Envelope bounds from Coulomb and oscillator tangents

(a) A particle in three dimensions has H = −∇² + V with V = 2√r − 1/r (ħ²/2m = 1). E(n, ℓ) is the level with n radial nodes and angular momentum ℓ. Enclose E(0, 1), E(0, 8) and E(2, 1).
(b) As in (a), with V = 2√r − 4/r.

Bounds are rounded outwards (lower ones down, upper ones up). Percentage gaps come from the rounded numbers as printed.

(a) Here V′ = 1/√r + 1/r², and
  (r²V′)′ = 3√r/2 ≥ 0
  (V′/r)′ = −3/(2r^(5/2)) − 3/r⁴ ≤ 0
So V is convex in −1/r and concave in r². It lies above each tangent A − Z/r, with levels A − Z²/(2n + 2ℓ + 2)², and below each tangent B + ω²r², with levels B + ω(4n + 2ℓ + 3).

E(0, 1). The best Coulomb contact solves r³V′ = 8, near r = 2.04. At r = 49/25, Z = r²V′ = 468/125 and A = V + rV′ = 21/5, so E ≥ 21/5 − (117/125)² = 51936/15625 > 3.323. For the oscillator r³V′ = 25/2 near 2.51. At r = 9/4, ω² = V′/(2r) = 140/729 and B = V − rV′/2 = 19/12, so E ≤ 19/12 + 5√(140/729) = 19/12 + 10√35/27 < 3.775.

E(0, 8). The best Coulomb contact solves r³V′ = 162, near r = 7.51. At r = 121/16, Z = r²V′ = 1395/64 and A = V + rV′ = 33/4, so E ≥ 33/4 − (155/128)² > 6.783. For the oscillator r³V′ = 361/2 near 7.85. At r = 121/16, ω² = V′/(2r) = 44640/1771561 and B = V − rV′/2 = 3801/968, so E ≤ 3801/968 + 19√(44640/1771561) < 6.943.

E(2, 1). The best Coulomb contact solves r³V′ = 32, near r = 3.80. At r = 4, Z = r²V′ = 9 and A = V + rV′ = 6, so E ≥ 6 − (9/8)² = 303/64 > 4.734. For the oscillator r³V′ = 169/2 near 5.73. At r = 25/4, ω² = V′/(2r) = 532/15625 and B = V − rV′/2 = 351/100, so E ≤ 351/100 + 13√(532/15625) < 5.909.

The bounds, and their gap as a share of the state's kinetic energy, are
level | lower | upper | numerical (uncertified) | kinetic energy (uncertified) | gap
E(0, 1) | 3.323 | 3.775 | 3.5408 | 1.00 | 45%
E(0, 8) | 6.783 | 6.943 | 6.8728 | 1.45 | 11%
E(2, 1) | 4.734 | 5.909 | 5.4504 | 1.26 | 93%

(b) Here V′ = 1/√r + 4/r², and
  (r²V′)′ = 3√r/2 ≥ 0
  (V′/r)′ = −3/(2r^(5/2)) − 12/r⁴ ≤ 0
So V is convex in −1/r and concave in r².

E(0, 1). The best Coulomb contact solves r³V′ = 8, near r = 1.41. At r = 36/25, Z = r²V′ = 716/125 and A = V + rV′ = 18/5, so E ≥ 18/5 − (179/125)² = 24209/15625 > 1.549. For the oscillator r³V′ = 25/2 near 1.89. At r = 16/9, ω² = V′/(2r) = 1161/2048 and B = V − rV′/2 = −11/8, so E ≤ −11/8 + 5√(1161/2048) = 15√258/64 − 11/8 < 2.390.

E(0, 8). The best Coulomb contact solves r³V′ = 162, near r = 7.09. At r = 64/9, Z = r²V′ = 620/27 and A = V + rV′ = 8, so E ≥ 8 − (310/243)² > 6.372. For the oscillator r³V′ = 361/2 near 7.44. At r = 64/9, ω² = V′/(2r) = 4185/131072 and B = V − rV′/2 = 101/32, so E ≤ 101/32 + 19√(4185/131072) < 6.552.

E(2, 1). The best Coulomb contact solves r³V′ = 32, near r = 3.25. At r = 49/16, Z = r²V′ = 599/64 and A = V + rV′ = 21/4, so E ≥ 21/4 − (599/512)² > 3.881. For the oscillator r³V′ = 169/2 near 5.26. At r = 25/4, ω² = V′/(2r) = 628/15625 and B = V − rV′/2 = 279/100, so E ≤ 279/100 + 13√(628/15625) < 5.397.

The bounds, and their gap as a share of the state's kinetic energy, are
level | lower | upper | numerical (uncertified) | kinetic energy (uncertified) | gap
E(0, 1) | 1.549 | 2.390 | 1.7458 | 2.07 | 41%
E(0, 8) | 6.372 | 6.552 | 6.4611 | 1.63 | 11%
E(2, 1) | 3.881 | 5.397 | 4.5435 | 1.69 | 90%